Extending a lower bound as orbitals are added: one empty orbital and three lone pairs of methylglyoxal with its C2–O3 bond stretched to 2.60 Å

Methylglyoxal (C₃H₄O₂, SMILES CC(=O)C=O, with its heavy atoms numbered from the left), with its C2–O3 bond stretched from 1.20 to 2.60 Å. We keep 6 electrons in 6 localized RHF/6-31G orbitals, and freeze the other 32. Filled in the mean field: 1 = s(O3), 2 = p′(O3), 3 = p(O3). Empty: 4 = p′′(O3), 5 = outer p(O3), 6 = outer p′(O3). Outer orbitals lie beyond the valence shells.

Let a_p and b_p remove an up and a down electron from orbital p, and E_pq = a_p†a_q + b_p†b_q. Then H = Σ h_pq E_pq + ½ Σ (pq|rs) (E_pq E_rs − δ_qr E_ps) is defined by these rounded integrals, with h_pq = h_qp and (pq|rs) = (qp|rs) = (rs|pq). Any others are set to zero. That can drop small repulsion integrals, apart from their mean field, which we add to h. With that and the rounding, this H is only a model of the active space. Energies are in millihartree.
h11 = −4733, h22 = −4073, h33 = −4072, h44 = −3959, h55 = −2362, h66 = −2361, h14 = −11, h25 = −696, h26 = 643, h35 = 644, h36 = 695
(11|11) = 795, (11|22) = 765, (11|33) = 765, (11|44) = 745, (11|55) = 624, (11|66) = 624, (22|22) = 794, (22|33) = 715, (22|44) = 697, (22|55) = 623, (22|66) = 619, (33|33) = 794, (33|44) = 697, (33|55) = 619, (33|66) = 623, (44|44) = 757, (44|55) = 580, (44|66) = 580, (55|55) = 571, (55|66) = 519, (66|66) = 571
(12|12) = 156, (13|13) = 156, (14|14) = 149, (15|15) = 41, (16|16) = 41, (23|23) = 40, (24|24) = 38, (25|25) = 91, (26|26) = 80, (34|34) = 38, (35|35) = 80, (36|36) = 91, (45|45) = 16, (46|46) = 16, (56|56) = 26
(11|14) = −4, (11|25) = 152, (11|26) = −140, (11|35) = −141, (11|36) = −152, (22|14) = 4, (22|25) = 157, (22|26) = −145, (22|35) = −129, (22|36) = −139, (22|56) = −27, (33|14) = 4, (33|25) = 139, (33|26) = −129, (33|35) = −145, (33|36) = −157, (33|56) = 27, (44|14) = 9, (44|25) = 137, (44|26) = −126, (44|35) = −127, (44|36) = −137, (55|23) = −27, (55|25) = 110, (55|26) = −95, (55|35) = −101, (55|36) = −102, (66|23) = 27, (66|25) = 102, (66|26) = −101, (66|35) = −95, (66|36) = −109
(12|15) = 35, (12|16) = −32, (13|15) = −32, (13|16) = −35, (23|25) = −8, (23|26) = −9, (23|35) = 9, (23|36) = −8, (24|45) = 9, (24|46) = −9, (25|26) = −69, (25|35) = −69, (25|36) = −58, (26|35) = 47, (26|36) = 69, (26|56) = 4, (34|45) = −9, (34|46) = −9, (35|36) = 69, (35|56) = −4

We have numbered the empty orbitals roughly in order of falling occupation, from a preliminary diagonalization of the whole active space. We begin with orbitals 1 to 4, dropping every term of H that has another, and then bring back the others one at a time. H, E₀, the operators and the sums over orbitals always refer to the orbitals kept so far.

E₀ is the lowest energy of this finite-basis H for 6 electrons with total spin 0. ⟨H⟩ is linear in the moments γ_pq = ⟨E_pq⟩ and Γ(pq|rs) = ⟨E_pq E_rs⟩ − δ_qr γ_ps, the spin-free one- and two-electron reduced density matrices (RDMs). As H is real, we can take the state to be real, with γ_pq = γ_qp and Γ(pq|rs) = Γ(rs|pq) = Γ(qp|sr). Minimizing ⟨H⟩ over all values of the moments that meet a chosen set of necessary conditions is a semidefinite program, and gives a lower bound (the variational 2-RDM method, or bootstrap).

Our operators are the excitations E_pq, the triplet excitations M_pq = √6 b_p†a_q, the singlet pairs S_pq = b_q a_p + b_p a_q, the triplet pairs T_pq = √6 a_q a_p, the hole pairs S† and T†, and c_p = √2 a_p and c†. The square roots only clear fractions. Averaging a state over all directions of its spin leaves γ and Γ unchanged, so we always do so, for trial states too. Then γ and Γ determine the averages of our operators' products. Normal ordering gives
⟨E_pq†E_rs⟩ = δ_pr γ_qs + Γ(qp|rs)
⟨M_pq†M_rs⟩ = 3δ_pr γ_qs − Γ(qp|rs) − 2Γ(qs|rp)
⟨S_pq†S_rs⟩ = Γ(pr|qs) + Γ(ps|qr)
For holes, add 2δ_pq w_rs + 2δ_rs w_pq − δ_ps w_rq − δ_rq w_ps to each Γ(pq|rs), where w = δ − γ.

The N-representability conditions that we impose are:
- Sum rules, two for the number of electrons and one for the total spin: Σ γ_pp = 6, Σ_r Γ(pq|rr) = 5γ_pq and Σ_r Γ(pr|rq) = −γ_pq.
- Box bounds: 0 ≤ γ_pp ≤ 2, 0 ≤ Γ(pp|qq) ≤ 4, and any other γ is within ±1 and Γ within ±2.
- ⟨A†A⟩ ≥ 0 for each single operator A above.
- The square O†O has ⟨O†O⟩ ≥ 0 for every real combination O of the operators in a chosen basis, so that their moment matrix ⟨A†B⟩ is positive semidefinite. It has a block for each type of operator, and the constant 1 counts as type E. Complete blocks give the P (S, T), Q (S†, T†) and G (E, M) conditions. With only two holes, as at the start, Q alone would already be exact.

This H is small enough to diagonalize, so we do that first. To make a trial state, we take the main kets of the exact lowest state, and optimize and round their amplitudes. This trial state, which we don't normalize, gives an upper bound. In its kets, pq creates the singlet pair a_p†b_q† + a_q†b_p†, and pp creates a_p†b_p†.
ψ = 20|11 22 33⟩ − 5|11 22 44⟩ − 5|11 33 44⟩ − |22 33 44⟩
Its energy is U ≈ −15123.169, and its correlation energy, counted from its first ket, is 26. The orbitals hold 2.00, 1.89, 1.89 and 0.23 electrons, each rounded separately. By the gap we mean U minus the lower bound, and by a gain or loss a rise or fall of the lower bound. We also solve with complete blocks beforehand, and use that bound and E₀ to judge our progress and decide when to stop.

We start with the operators that come nearest to annihilating ψ, those whose ⟨A†A⟩ in ψ is under 0.2 times its average over all states with this number and spin:
Block E: all but the constant, E11, E22, E33, E41, E42 and E43
Block M: M11, M12, M13, M14, M22, M33, M44
Block S: S14, S24, S34, S44
Block S†: all but S22†, S33† and S44†
Block T: T24, T34
Block c: c4
Block c†: c1†
The bound is then −15652.

At each step we look for single operators or small groups that would rule out the current minimizer, and shortlist them, mainly by cheap estimates that use ψ. We try each candidate by solving again, and keep the one that raises the bound most per operator. Those that we show or work through are picked afterwards: the winner, and a sample that favours large gains and violations. Choices are made before rounding, and ties or very near ties are broken arbitrarily. Gains, losses and computed bounds follow from the rounded gaps, so a very small gain or loss shows as zero. Moments, matrix entries, weights and other diagnostics are each rounded from unrounded values, so they can disagree in the last digits, or show as zero when small. Numbers are computed in floating point unless they are called proved. Proved bounds are rounded outwards, and the windows between them come from the printed numbers, as do percentages. By the minimizer we mean the optimal moments, taken near their analytic centre if they aren't unique.

In tables, O combines the new operators, and perhaps some already in the basis, so that its square has a negative average at the minimizer.

Steps 1 and 2, showing only what we keep:
step | gap | add | O | ⟨O†O⟩ | in ψ | gain
1 | 529 | S44† | S11† + S44† | −8.0 | 3.2 | 300
2 | 228.7 | S22†, S33† | S22† + S33† + S44† | −24 | 0.9 | 228.7

With 3 operators added, the gap is 0.006. We stop here, and accept this gap against the 0.006 that complete blocks would leave. We try removing each operator in turn, and drop 26 that add little. We keep these, with a gap of 0.006:
Block S†: all but S23†

The sum-of-squares certificate for the conditions that we chose, rounded to rational numbers and verified in exact arithmetic, proves E₀ ≥ −15123.175.

With the trial state, we have proved −15123.175 ≤ E₀ ≤ −15123.168, a window of 0.007, or 0.027% of ψ's correlation energy. Our earlier diagonalization gave E₀ ≈ −15123.1745, so the lower bound is off by 0.0005 and the upper by 0.0065.

Now bring back orbital 5, outer p(O3). That can lower E₀, so the last lower bound need not hold.

As before, we first diagonalize H, solve with complete blocks, and make a trial state:
ψ = 100|11 22 33⟩ − 24|11 22 44⟩ − 23|11 33 44⟩ − 5|22 33 44⟩ − 3|11 22 55⟩ + 3|11 23 44⟩ − 3|11 23 55⟩ − 3|11 33 55⟩ + 2|11 44 55⟩ − |22 33 55⟩
Its energy is U ≈ −15132.383, and its correlation energy, counted from its first ket, is 35. The orbitals hold 2.00, 1.90, 1.89, 0.21 and 0.01 electrons, each rounded separately.

With the basis that we have, the bound is −17365.

The dual solution is a certificate: it writes ⟨H⟩ as the bound plus nonnegative terms, such as weighted squares. A term's slack is its value in ψ, so the slacks add up to the gap and show where the bound, or ψ, falls short. In a tight certificate, an operator's square can therefore have a large weight only if the operator nearly annihilates ψ. A certificate's split into squares isn't unique, so squares that we quote in different places can come from different splits.

No operator in the basis acts on the new orbital yet. So for as long as box bounds account for over 30% of the gap, we try whole classes of operators that do, and keep the class that gains most per operator if it closes at least a fifth of the gap. The gap is 2233.
Terms with most slack, taking at most one from each block: 138(2 − Γ(25|53)) has 276; 138(2 − Γ(25|35)) has 268; 91(2 + Γ(25|25)) has 176.
The off-diagonal moments that lower the minimizer's energy most, relative to ψ, are Γ(22|25) = −2 (0.00 in ψ; coefficient 314 in ⟨H⟩, counting every term with this moment), Γ(11|25) = −2 (0.00 in ψ; coefficient 304 in ⟨H⟩) and Γ(33|35) = 2 (0.00 in ψ; coefficient −290 in ⟨H⟩).
add | gain
E15, E25, E35, E45 | 277
E15, E25, E35, E45, E51, E52, E53, E54, E55 | 1289
E51, E52, E53, E54 | 1
M15, M25, M35, M45 | 184
M15, M25, M35, M45, M51, M52, M53, M54, M55 | 1196
M51, M52, M53, M54 | 7
S15, S25, S35, S45, S55 | 538
S15†, S25†, S35†, S45†, S55† | 1313
T15, T25, T35, T45 | 4
T15†, T25†, T35†, T45† | 16
We keep S15†, S25†, S35†, S45† and S55†.

The gap is 920.
Terms with most slack: 138(2 − Γ(25|35)) has 268; the square of S55† + 0.5 S22† − 0.47 S25† + 0.45 S35† + … with weight 40 has 167; 69(2 − Γ(25|53)) has 137.
add | gain
E15, E25, E35, E45 | 159
E15, E25, E35, E45, E51, E52, E53, E54, E55 | 750
E51, E52, E53, E54 | 99
M15, M25, M35, M45 | 19
M15, M25, M35, M45, M51, M52, M53, M54, M55 | 602
M51, M52, M53, M54 | 0
S15, S25, S35, S45, S55 | 195
T15, T25, T35, T45 | 108
T15†, T25†, T35†, T45† | 72
We keep E15, E25, E35, E45, E51, E52, E53, E54 and E55.

The gap is 170.0.
Slack in each block or other part of the certificate, leaving out any that rounds to zero: box bounds 141, single operators 1, E 19, S† 9.
Terms with most slack: 22(2 + Γ(12|51)) has 44; 39(1 − γ23) has 40.
add | gain
M15, M25, M35, M45 | 44.4
M15, M25, M35, M45, M51, M52, M53, M54, M55 | 57.3
M51, M52, M53, M54 | 0.0
S15, S25, S35, S45, S55 | 51.0
T15, T25, T35, T45 | 46.2
T15†, T25†, T35†, T45† | 1.0
We keep T15, T25, T35 and T45.

We try the classes once more, but the one that gains most per operator would close less than a fifth of the gap, so we leave it out.

Steps 1 to 5, showing only what we keep:
step | gap | add | O | ⟨O†O⟩ | in ψ | gain
1 | 123.8 | E11 | E25 − E35 − 0.7 E11 | −3.0 | 2.0 | 71.0
2 | 52.8 | T23 | T25 − 0.5 T23 | −2.6 | 1.4 | 18.3
3 | 34.5 | 1 | E25 − 0.5 E11 + 1 | −0.49 | 0.006 | 16.4
4 | 18.11 | M25, M35 | M25 − 0.9 M35 | −0.079 | 0.039 | 3.51
5 | 14.60 | M52 | M25 − 0.1 M52 | −0.034 | 0.031 | 3.30

If a square averages to −v at the minimizer, forcing it up to zero should raise the bound by about kv²/2, where k is its stiffness. A new operator often gains more than that, since it allows other squares too. One extra solve gives the stiffness of every square: 1/k = gᵀ(∇²Φ)⁻¹g, where g is the gradient of that average with respect to the independent moments, and Φ = −μ Σ log det is the interior-point solver's barrier, summed over the blocks and scalar inequalities, at the central path's point with μ = gap/200.

Step 6. The gap is 11.30. We try 35 candidates, and show 11.
Terms with most slack: the square of S11† − 0.41 S35† + 0.34 S25† + 0.3 S44† + … with weight 38 has 2.9; the square of E35 − 0.84 E25 + 0.11 E55 + 0.11 E53 + … with weight 329 has 1.8; the square of M35 − 0.93 M25 + 0.07 M52 with weight 67 has 1.4.
(a) The minimizer has Γ(35|35) = −0.159 (−0.06 in ψ; coefficient 80 in ⟨H⟩), γ33 = 1.89, γ55 = 0.012, Γ(33|55) = 0.015 and Γ(35|53) = 0.003. For O = M35 − 0.1 M53,
⟨O†O⟩ = [3γ55 − 2Γ(33|55) − Γ(35|53)] + 0.01[3γ33 − 2Γ(33|55) − Γ(35|53)] + 0.6Γ(35|35) = 0.003 + 0.056 − 0.095 = −0.036, against 0.031 in ψ.
Adding M53 would give the enlarged matrix the lowest eigenvalue −0.045, whose eigenvector's square has stiffness 1400, which suggests a gain of 1.4. It gains 3.24.
(b) The minimizer has Γ(34|54) = 0.33 (0.00 in ψ; coefficient −18 in ⟨H⟩), γ44 = 0.21, Γ(34|43) = −0.09 and Γ(45|54) = 0.00. For O = E45 − 0.8 E34,
⟨O†O⟩ = [γ55 + Γ(45|54)] + 0.64[γ44 + Γ(34|43)] − 1.6Γ(34|54) = 0.01 + 0.08 − 0.53 = −0.44, against 0.074 in ψ.
Adding E34 would give eigenvalue −0.28 and stiffness 91, so we expect 3.6. It gains 1.66.
(c) The minimizer has Γ(25|33) = −0.32 (0.00 in ψ; coefficient 278 in ⟨H⟩). For A = S23† and B = S35†,
⟨A†A⟩ = 2 − γ22 − γ33 + Γ(22|33) + Γ(23|32) = 0
⟨A†B⟩ = −γ25 + Γ(23|35) + Γ(25|33) = −0.41, ⟨B†B⟩ = 2 − γ33 − γ55 + Γ(33|55) + Γ(35|53) = 0.12
So O = A + 0.9B has ⟨O†O⟩ = −0.64, against 0.092 in ψ.
Adding S23† would give eigenvalue −0.51 and stiffness 0.42, so we expect 0.05. It gains 1.29.
Gains from other candidates: E23 → 0.87; E43 → 0.06; M22 → 1.00; M24 and M45 → 1.04; M32 → 1.98; S25, S35 and S44 → 2.89; T24 → 0.33; T34 → 0.20.
We keep M53, which moves an electron from p(O3) to outer p(O3) and flips its spin. To see why M35 and M53 go together, note that M35|11 22 55⟩ = −M53|11 22 33⟩. These kets have amplitudes −3 and 100 in ψ, so they cancel in M35 − 0.03 M53. Its square averages to 0.0058 in ψ, against 0.012 for M35 alone. The new certificate has M53 in the square of M35 − 0.92 M25 + 0.07 M52 − 0.07 M53, with weight 73, and its cross terms with M53 supply 32 of the coefficient 80 of Γ(35|35) in ⟨H⟩.

Step 7. The gap is 8.06. We try 34 candidates, and show 8.
Terms with most slack: the square of S11† − 0.51 S35† + 0.41 S25† + 0.34 S44† + … with weight 26 has 2.9; the square of T25 + 0.44 T35 − 0.07 T23 with weight 25 has 1.2.
add | lowest eigenvector of the enlarged matrix | eigenvalue −v | eigenvector's square in ψ | k | kv²/2 | gain
E33 | 0.7 E25 + 0.5 E33 − 0.4 E11 − 0.2 + … | −0.24 | 0.071 | 30 | 0.86 | 2.20
M23 | 0.7 M25 + 0.6 M23 + 0.3 M35 − 0.07 M53 + … | −0.56 | 0.17 | 2.7 | 0.42 | 1.44
M32 | 0.7 M35 − 0.6 M32 + 0.2 M25 − 0.06 M52 + … | −0.67 | 0.16 | 3.4 | 0.76 | 2.09
M33 | 0.7 M33 − 0.6 M25 − 0.3 M35 − 0.03 M52 + … | −0.53 | 0.018 | 3.9 | 0.55 | 1.68
M34, M45 | 0.8 M45 + 0.6 M34 | −0.79 | 0.14 | 13 | 4.1 | 1.51
M44 | 0.7 M25 + 0.7 M44 − 0.3 M35 + … | −0.26 | 0.005 | 7.0 | 0.24 | 0.17
S25, S35, S44 | 0.6 S44 − 0.6 S35 + 0.5 S25 | −0.69 | 0.16 | 41 | 10 | 3.03
S23† | 0.7 S23† + 0.5 S35† − 0.4 S25† + 0.1 S33† + … | −0.54 | 0.14 | 0.33 | 0.05 | 1.36
We keep E33, which counts the electrons in p(O3).

Steps 8 to 12, showing only what we keep:
step | gap | add | O | ⟨O†O⟩ | in ψ | gain
8 | 5.86 | E22 | E35 − 0.6 E22 + 0.5 E11 | −0.20 | 0.094 | 1.03
9 | 4.83 | E34 | E45 − 0.7 E34 | −0.22 | 0.058 | 0.89
10 | 3.94 | E24 | E45 + 0.7 E24 | −0.16 | 0.054 | 0.41
11 | 3.53 | S23† | S23† + 0.8 S25† − 0.7 S35† | −0.22 | 0.092 | 0.26
12 | 3.27 | S22, S33, S44, S55 | S55 + 0.8 S44 + 0.2 S22 + 0.2 S33 | −0.19 | 0.032 | 1.00

With 34 operators added, the gap is 2.273. We stop here to keep the program small. We try removing each operator in turn, and drop E51, S45† and T23, which add little. The gap is then 2.315.

The sum-of-squares certificate for the conditions that we chose, rounded to rational numbers and verified in exact arithmetic, proves E₀ ≥ −15134.699.

With the trial state, we have proved −15134.699 ≤ E₀ ≤ −15132.383, a window of 2.316, or 6.6% of ψ's correlation energy. Our earlier diagonalization gave E₀ ≈ −15132.679, so the lower bound is off by 2.020 and the upper by 0.296.

Now bring back orbital 6, outer p′(O3).

As before, we first diagonalize H, solve with complete blocks, and make a trial state:
ψ = 500|11 22 33⟩ − 100|11 22 44⟩ − 96|11 33 44⟩ − 30|22 33 44⟩ − 16|11 22 66⟩ − 16|11 33 55⟩ − 14|11 22 55⟩ − 14|11 33 66⟩ − 12|11 22 56⟩ − 12|11 23 55⟩ + 12|11 23 66⟩ + 12|11 33 56⟩ + 9|11 25 36⟩ − 7|11 26 35⟩ + 7|11 44 55⟩ + 7|11 44 66⟩ − 4|22 33 55⟩ − 4|22 33 66⟩ + 3|11 55 66⟩ + 2|22 44 55⟩ + 2|22 44 66⟩ + 2|33 44 55⟩ + 2|33 44 66⟩ − |11 25 66⟩ + |11 36 55⟩ − |22 36 44⟩ − |25 36 44⟩
Its energy is U ≈ −15156.002, and its correlation energy, counted from its first ket, is 59. The orbitals hold 1.99, 1.92, 1.92, 0.15, 0.01 and 0.01 electrons.

With the basis that we have, the bound is −20216.

The gap is 5060.
Slack by part: box bounds 4849, single operators 12, E 16, M 4, S† 179.
Terms with most slack: 138(2 − Γ(25|62)) has 277; 138(2 + Γ(35|63)) has 277; 138(2 − Γ(25|26)) has 270.
Off the diagonal, the energy is lowered most by γ36 = −0.80 (0.00 in ψ; coefficient 1390 in ⟨H⟩), γ26 = −0.80 (0.00 in ψ; coefficient 1286 in ⟨H⟩) and Γ(33|36) = 2 (0.00 in ψ; coefficient −314 in ⟨H⟩).
add | gain
E16, E26, E36, E46, E56 | 3037
E16, E26, E36, E46, E56, E61, E62, E63, E64, E65, E66 | 4380
E61, E62, E63, E64, E65 | 2520
M16, M26, M36, M46, M56 | 1548
M16, M26, M36, M46, M56, M61, M62, M63, M64, M65, M66 | 3058
M61, M62, M63, M64, M65 | 1452
S16, S26, S36, S46, S56, S66 | 1776
S16†, S26†, S36†, S46†, S56†, S66† | 2618
T16, T26, T36, T46, T56 | 26
T16†, T26†, T36†, T46†, T56† | 17
We keep E16, E26, E36, E46 and E56.

The gap is 2023.
Slack by part: box bounds 1941, single operators 4, E 61, S 1, S† 16.
Terms with most slack: 138(2 + Γ(26|36)) has 270; 91(2 + Γ(36|36)) has 176.
Off the diagonal, the energy is lowered most by Γ(25|44) = −2 (0.00 in ψ; coefficient 274 in ⟨H⟩), Γ(36|44) = 2 (0.00 in ψ; coefficient −274 in ⟨H⟩), Γ(35|44) = 2 (0.00 in ψ; coefficient −254 in ⟨H⟩) and Γ(26|44) = 2 (0.00 in ψ; coefficient −252 in ⟨H⟩).
add | gain
E61, E62, E63, E64, E65 | 796
E61, E62, E63, E64, E65, E66 | 1343
M16, M26, M36, M46, M56 | 358
M16, M26, M36, M46, M56, M61, M62, M63, M64, M65, M66 | 1412
M61, M62, M63, M64, M65 | 290
S16, S26, S36, S46, S56, S66 | 1133
S16†, S26†, S36†, S46†, S56†, S66† | 1480
T16, T26, T36, T46, T56 | 364
T16†, T26†, T36†, T46†, T56† | 47
We keep S16†, S26†, S36†, S46†, S56† and S66†.

Step 1. The gap is 543. We try 30 candidates, and show 12.
Terms with most slack: the square of S44† − 0.4 S66† − 0.28 S33† − 0.25 S22† + … with weight 36 has 185.
(a) The minimizer has Γ(11|44) = 3.98 (0.28 in ψ), Γ(35|44) = 1.36 (0.00 in ψ; coefficient −254 in ⟨H⟩), γ11 = 1.99, γ44 = 2.00, γ55 = 0.00, Γ(11|11) = 1.99, Γ(11|35) = −0.05, Γ(35|53) = 0.00 and Γ(44|44) = 2.00. For O = E35 − 0.7 E44 + 0.6 E11,
⟨O†O⟩ = [γ55 + Γ(35|53)] + 0.49[γ44 + Γ(44|44)] + 0.36[γ11 + Γ(11|11)] − 1.4Γ(35|44) + 1.2Γ(11|35) − 0.84Γ(11|44) = 0.00 + 1.96 + 1.43 − 1.90 − 0.06 − 3.34 = −1.91, against 1.4 in ψ.
Adding E44 would give eigenvalue −2.1 and stiffness 110, so we expect 243. It gains 207.
(b) The minimizer has Γ(35|66) = −1.41 (0.00 in ψ; coefficient −190 in ⟨H⟩), γ66 = 0.04 and Γ(66|66) = 0. For O = E35 + E66,
⟨O†O⟩ = [γ55 + Γ(35|53)] + [γ66 + Γ(66|66)] + 2Γ(35|66) = 0.00 + 0.04 − 2.82 = −2.78, against 0.02 in ψ.
Adding E66 would give eigenvalue −2.6 and stiffness 140, so we expect 473. It gains 207.
Gains from other candidates: E42 → 16; E62 → 180; E63 → 193; E65 → 19; M36 → 7; M44 → 49; M66 → 176; S35 → 1; S66 → 143; S45† → 127.
We keep E44, which counts the electrons in p′′(O3).

Step 2. The gap is 336. We try 30 candidates, and show 12.
Slack by part: box bounds 1, single operators 3, E 43, S 1, S† 287, T 1.
Terms with most slack: the square of S66† + 0.73 S23† + 0.63 S33† − 0.59 S44† + … with weight 25 has 153; the square of E36 + 0.93 E26 − 0.49 E25 + 1.09 + … with weight 208 has 32.
(a) The minimizer has Γ(36|36) = −1.00 (−0.06 in ψ; coefficient 91 in ⟨H⟩), γ33 = 0.94 (1.92 in ψ), γ66 = 0.03 and Γ(36|63) = 0.02. For O = E36 + 0.6 E63,
⟨O†O⟩ = [γ66 + Γ(36|63)] + 0.36[γ33 + Γ(36|63)] + 1.2Γ(36|36) = 0.05 + 0.35 − 1.20 = −0.80, against 0.62 in ψ.
Adding E63 would give eigenvalue −1.0 and stiffness 260, so we expect 130. It gains 183.
(b) The minimizer has Γ(23|66) = −1.36 (−0.01 in ψ; coefficient 54 in ⟨H⟩), Γ(22|66) = 0.01, Γ(26|62) = 0.01, Γ(26|63) = 0.04 and Γ(33|66) = 0.02. For O = M26 − M36,
⟨O†O⟩ = [3γ66 − 2Γ(22|66) − Γ(26|62)] + [3γ66 − 2Γ(33|66) − Γ(36|63)] + 2[2Γ(23|66) + Γ(26|63)] = 0.06 + 0.03 − 5.36 = −5.27, against 0.02 in ψ.
Adding M26 and M36 would give eigenvalue −2.7 and stiffness 75, so we expect 273. They gain 100, and separately they gain 10 and 9.
(c) The minimizer has Γ(33|33) = 0.44 (1.91 in ψ) and Γ(66|66) = 0. For O = S66 + 0.8 S33,
⟨O†O⟩ = 2Γ(66|66) + 1.28Γ(33|33) + 3.2Γ(36|36) = 0.00 + 0.56 − 3.20 = −2.64, against 2.3 in ψ.
Adding S66 would give eigenvalue −2.1 and stiffness 95, so we expect 209. It gains 147.
Gains from other candidates: E23 → 50; E42 → 0; E62 → 164; E65 → 12; M26 → 10; M32 → 1; T23 → 0; T26 → 9; T26 and T36 → 67.
We keep E63, which moves an electron from p(O3) to outer p′(O3).

Step 3. The gap is 153.1. We try 30 candidates, and show 9.
Terms with most slack: the square of S22† + 0.81 S66† − 0.38 S23† + 0.33 S11† + … with weight 24 has 67; the square of E26 + 0.37 E36 + 0.36 E35 + 0.62 + … with weight 372 has 41.
add | eigenvector | −v | in ψ | k | kv²/2 | gain
E23 | 0.5 E35 + 0.5 E25 + 0.4 E23 − 0.3 E11 + … | −0.23 | 0.088 | 20 | 0.5 | 16.6
E64 | E46 − 0.3 E64 + … | −0.17 | 0.009 | 47 | 0.7 | 2.8
M26 | 0.7 M26 − 0.6 M35 + 0.4 M25 + 0.06 M52 + … | −0.41 | 0.036 | 15 | 1.3 | 6.7
M26, M36 | 0.7 M36 − 0.7 M26 + 0.1 M25 − 0.1 M52 + … | −1.6 | 0.04 | 56 | 72 | 32.6
M26, M62 | 0.8 M26 − 0.7 M62 − 0.06 M35 + … | −3.9 | 2.3 | 7.0 | 53 | 53.1
M36 | 0.7 M36 + 0.6 M25 − 0.2 M35 − 0.1 M52 + … | −0.53 | 0.045 | 11 | 1.5 | 3.5
S66 | 0.7 S66 + 0.6 S22 + 0.4 S55 − 0.04 S44 + … | −3.1 | 1.1 | 31 | 149 | 87.2
S45† | 0.8 S34† − 0.6 S45† + 0.04 S24† + 0.04 S15† + … | −0.21 | 0.69 | 23 | 0.5 | 0.4
T26, T36 | 0.7 T26 + 0.7 T36 − 0.1 T35 + 0.05 T25 | −0.84 | 0.001 | 190 | 67 | 33.6
We keep S66, which takes a singlet pair from outer p′(O3). Since S66 takes an electron from the nearly empty outer p′(O3), it nearly annihilates ψ, and its square averages to only 0.012 there. The new certificate has S66 in the square of S66 + 0.1 S22 + 0.06 S33 + 0.04 S55 + …, with weight 170, and its cross terms with S66 supply 71 of the coefficient 80 of Γ(26|26) in ⟨H⟩.

Step 4. The gap is 65.9. We try 29 candidates.
Slack by part: single operators 4, E 39, S 5, S† 17, T 1.
As a check, we then solve for each operator not yet in block E, with these gains: E12 → 0.0; E13 → 0.0; E14 → 0.3; E21 → 0.0; E23 → 9.4; E31 → 0.0; E32 → 10.1; E41 → 0.0; E42 → 0.2; E43 → 0.3; E51 → 0.0; E61 → 0.0; E62 → 29.1; E64 → 0.3; E65 → 7.9; E66 → 0.0.
The best of these is also the best of our candidates. We keep E62, which moves an electron from p′(O3) to outer p′(O3).

Steps 5 to 13, showing only what we keep:
step | gap | add | O | ⟨O†O⟩ | in ψ | gain
5 | 36.8 | E23 | E23 − E44 + 0.6 E11 | −3.0 | 1.5 | 10.1
6 | 26.67 | S56 | S56 − 0.1 S22 + 0.1 S33 | −0.039 | 0.043 | 3.02
7 | 23.65 | S23 | S66 − 0.5 S55 + 0.2 S23 | −0.049 | 0.032 | 3.06
8 | 20.59 | E65 | E25 + E65 | −0.24 | 0.020 | 3.14
9 | 17.45 | T26, T36 | T26 + T36 | −0.13 | 0.002 | 5.73
10 | 11.72 | M36 | M36 − 0.8 M25 + 0.7 M35 − 0.1 M53 | −0.060 | 0.028 | 1.03
11 | 10.69 | E14 | E65 − 0.9 E14 | −0.22 | 0.016 | 1.03
12 | 9.66 | M26 | M26 − 0.9 M25 + 0.1 M52 | −0.041 | 0.028 | 1.27
13 | 8.39 | M63 | M36 + 0.8 M26 + 0.6 M35 − 0.1 M63 | −0.023 | 0.021 | 0.86

With 25 operators added, the gap is 7.53. We stop here to keep the program small. We try removing each operator in turn, and drop E23, E54, S14†, S46†, T15 and T45, which add little. The gap is then 7.73.

The sum-of-squares certificate for the conditions that we chose, rounded to rational numbers and verified in exact arithmetic, proves E₀ ≥ −15163.74. These are some of its main squares:
weight | operator | slack
364 | E25 − 0.44 E35 − 0.41 E26 − 0.46 + … | 0.6
352 | E36 + 0.36 E35 + 0.34 E26 + 0.44 + … | 0.5
294 | S11† + 0.13 S22† + 0.13 S33† + 0.13 S44† + … | 1.5
18 | S22† + 0.25 S33† + 0.24 S44† − 0.12 S36† + … | 0.1
16 | S33† + 0.2 S44† + 0.1 S25† − 0.09 S26† + … | 0.1
Since E25 takes an electron from the nearly empty outer p(O3), it nearly annihilates ψ, and its square averages to only 0.0091 there.
Note that S11†|22 33 44⟩ = S44†|11 22 33⟩. These kets have amplitudes −30 and 500 in ψ, so they cancel in S11† + 0.06 S44†. Its square averages to 0.00064 in ψ, against 0.014 for S11† alone.
Note that S22†|11 33 44⟩ = S44†|11 22 33⟩. These kets have amplitudes −96 and 500 in ψ, so they cancel in S22† + 0.19 S44†. Its square averages to 0.013 in ψ, against 0.15 for S22† alone.

With the trial state, we have proved −15163.74 ≤ E₀ ≤ −15156.00, a window of 7.74, or 13% of ψ's correlation energy. Our earlier diagonalization gave E₀ ≈ −15156.36, so the lower bound is off by 7.38 and the upper by 0.36.

Here is a summary, with the gaps that complete blocks would leave, alone and with the T1 and T2 conditions (⟨O†O + OO†⟩ ≥ 0 for every cubic O):
orbitals | operators kept | gap | with P, Q and G | with T1 and T2 too
4 | 9 | 0.006 | 0.006 | 0.006
5 | 40 | 2.315 | 0.428 | 0.303
6 | 59 | 7.73 | 2.906 | 0.491